Bounds on BeLiHe⁷⁺ (isosceles triangle with apex angle 90°, R = 0.8 bohr) carried over from other molecules

Two electrons move in the continuum around fixed nuclei: Be and He are each a distance R from Li, at an angle of 90°, where R = 0.8. In atomic units Ĥ = h₁ + h₂ + 1/r₁₂, with h = −∇²/2 − 4/r_Be − 3/r_Li − 2/r_He. Energies omit the nuclear repulsion, 6/0.8 + 12/0.8 + 8/1.1314 ≈ 29.571. The point group is Cs, with Be at (0.48, 0, 0), Li at (−0.26, −0.30, 0) and He at (−0.56, 0.45, 0). How well do certified results for other charges and sizes bound the energy E of its lowest singlet and triplet, with no new integral?

Bounds are rounded outwards (lower ones down, upper ones up), with L/κ and its weighted sum rounded down and the cost of missing charge up. Percentages come from the printed numbers.

Let another molecule have the certified lower bound L, and fit on some of these centres when enlarged κ times. Scaling gives κT − ΣZ/r + 1/r₁₂ ≥ L/κ with its charges Z, where T is the kinetic energy. From a library of solved molecules of comparable charge and size, a linear program picks some, with weights w that use no more repulsion than Ĥ has (Σw ≤ 1), and leave a share t = 1 − Σwκ ≥ 0 of T. If charges totalling z are missing once w is rounded down, they and tT are bounded like a hydrogenic atom, which costs z²/t for singlets and 5z²/(8t) for triplets. Then E is at least Σ wL/κ less that cost. Each row names a molecule, its charges and the centres that it is put on, and κ is the first two centres' distance here over that in the molecule (rounded up if irrational).

singlets of diatomics | L | κ | Z at Be | Z at Li | Z at He | L/κ | w
Li₂⁴⁺ (3, 3) on Li, He | −13.512 | 0.8/1.25 = 0.64 | 0 | 3 | 3 | −21.113 | 0.049
Be₂⁶⁺ (4, 4) on Be, Li | −26.344 | 0.8/0.8 = 1 | 4 | 4 | 0 | −26.344 | 0.304
Be₂⁶⁺ (4, 4) on Li, He | −26.344 | 0.8/0.8 = 1 | 0 | 4 | 4 | −26.344 | 0.088
Be₂⁶⁺ (4, 4) on Be, He | −20.757 | 1.131371/1.5 ≈ 0.75425 | 4 | 0 | 4 | −27.521 | 0.375
N₂¹²⁺ (7, 7) on Be, Li | −79.698 | 0.8/0.5 = 1.6 | 7 | 7 | 0 | −49.812 | 0.183
weighted sum |  | 0.99900375 | 3.997 | 2.996 | 1.999 | −30.7974 | 0.999

With z = 0.003 + 0.004 + 0.001 and t = 0.00099625, E ≥ −30.7974 − 0.0643 = −30.8617.

singlets of up to three centres | L | κ | Z at Be | Z at Li | Z at He | L/κ | w
LiHe₂⁵⁺ (3, 2, 2) on Be, Li, He | −15.070 | 0.8/1 = 0.8 | 3 | 2 | 2 | −18.838 | 0.6
Be₂Li⁹⁺ (4, 3, 4) on Be, Li, He | −31.781 | 0.8/0.8 = 1 | 4 | 3 | 4 | −31.781 | 0.2
NC¹¹⁺ (7, 6) on Be, Li | −72.125 | 0.8/0.5 = 1.6 | 7 | 6 | 0 | −45.079 | 0.2
weighted sum |  | 1 | 4 | 3 | 2 | −26.6748 | 1

No charge is missing, so E ≥ −26.6748. From above, the library's best singlet trial function for this shape, that of LiHe₂⁵⁺ (3, 2, 2) on Be, Li, He, with κ = 0.8, has T ≤ 6.690, 1/r₁₂ ≤ 1.321 and Σ1/r ≥ 4.434 at Be, 2.919 at Li and 1.968 at He, so E ≤ 6.690/0.8² + (1.321 − 4·4.434 − 3·2.919 − 2·1.968)/0.8 ≤ −25.931.

triplets of diatomics | L | κ | Z at Be | Z at Li | Z at He | L/κ | w
Li₂⁴⁺ (3, 3) on Be, Li | −12.860 | 0.8/1.25 = 0.64 | 3 | 3 | 0 | −20.094 | 0.46
B₂⁸⁺ (5, 5) on Be, He | −34.001 | 1.131371/1 ≈ 1.13138 | 5 | 0 | 5 | −30.053 | 0.126
CB⁹⁺ (6, 5) on Li, Be | −46.157 | 0.8/0.6 = 4/3 | 5 | 6 | 0 | −34.618 | 0.196
CB⁹⁺ (6, 5) on Li, He | −46.157 | 0.8/0.6 = 4/3 | 0 | 6 | 5 | −34.618 | 0.073
N₂¹²⁺ (7, 7) on Be, He | −65.329 | 1.131371/0.8 ≈ 1.41422 | 7 | 0 | 7 | −46.195 | 0.143
weighted sum |  | 149678101/150000000 | 3.991 | 2.994 | 1.996 | −28.9481 | 0.998

With z = 0.009 + 0.006 + 0.004 and t = 321899/150000000, E ≥ −28.9481 − 0.1052 = −29.0533.

triplets of up to three centres | L | κ | Z at Be | Z at Li | Z at He | L/κ | w
LiHe₂⁵⁺ (3, 2, 2) on Be, Li, He | −13.720 | 0.8/1 = 0.8 | 3 | 2 | 2 | −17.150 | 0.625
Be₂Li⁹⁺ (4, 4, 3) on Be, Li, He | −30.869 | 0.8/0.8 = 1 | 4 | 4 | 3 | −30.869 | 0.25
FC¹³⁺ (9, 6) on Be, Li | −90.331 | 0.8/0.4 = 2 | 9 | 6 | 0 | −45.166 | 0.125
weighted sum |  | 1 | 4 | 3 | 2 | −24.0818 | 1

No charge is missing, so E ≥ −24.0818. From above, the library's best triplet trial function for this shape, that of Li₂He⁶⁺ (3, 3, 2) on Be, Li, He, with κ = 0.8, has T ≤ 10.275, 1/r₁₂ ≤ 0.937 and Σ1/r ≥ 4.143 at Be, 4.008 at Li and 1.936 at He, so E ≤ 10.275/0.8² + (0.937 − 4·4.143 − 3·4.008 − 2·1.936)/0.8 ≤ −23.359.

Solving this system directly shows the losses. In brackets is each bound's distance from the direct upper bound, relative to the ionization energy (the ion's ground energy, from a separate trial function, less this level's upper bound: −14.084 + 26.172 = 12.088 for ¹A′, −14.084 + 23.623 = 9.539 for ³A′):

spin | direct enclosure | direct, without electron repulsion | carried lower bounds | carried upper bound
singlet | [−26.172638, −26.172373] | −28.192 (17%) | −30.8617 (39%), −26.6748 (4.2%) | −25.931 (2.0%)
triplet | [−23.624170, −23.623801] | −24.803 (12%) | −29.0533 (57%), −24.0818 (4.8%) | −23.359 (2.8%)

The carried bounds alone put the triplet at least 1.8492 above the singlet.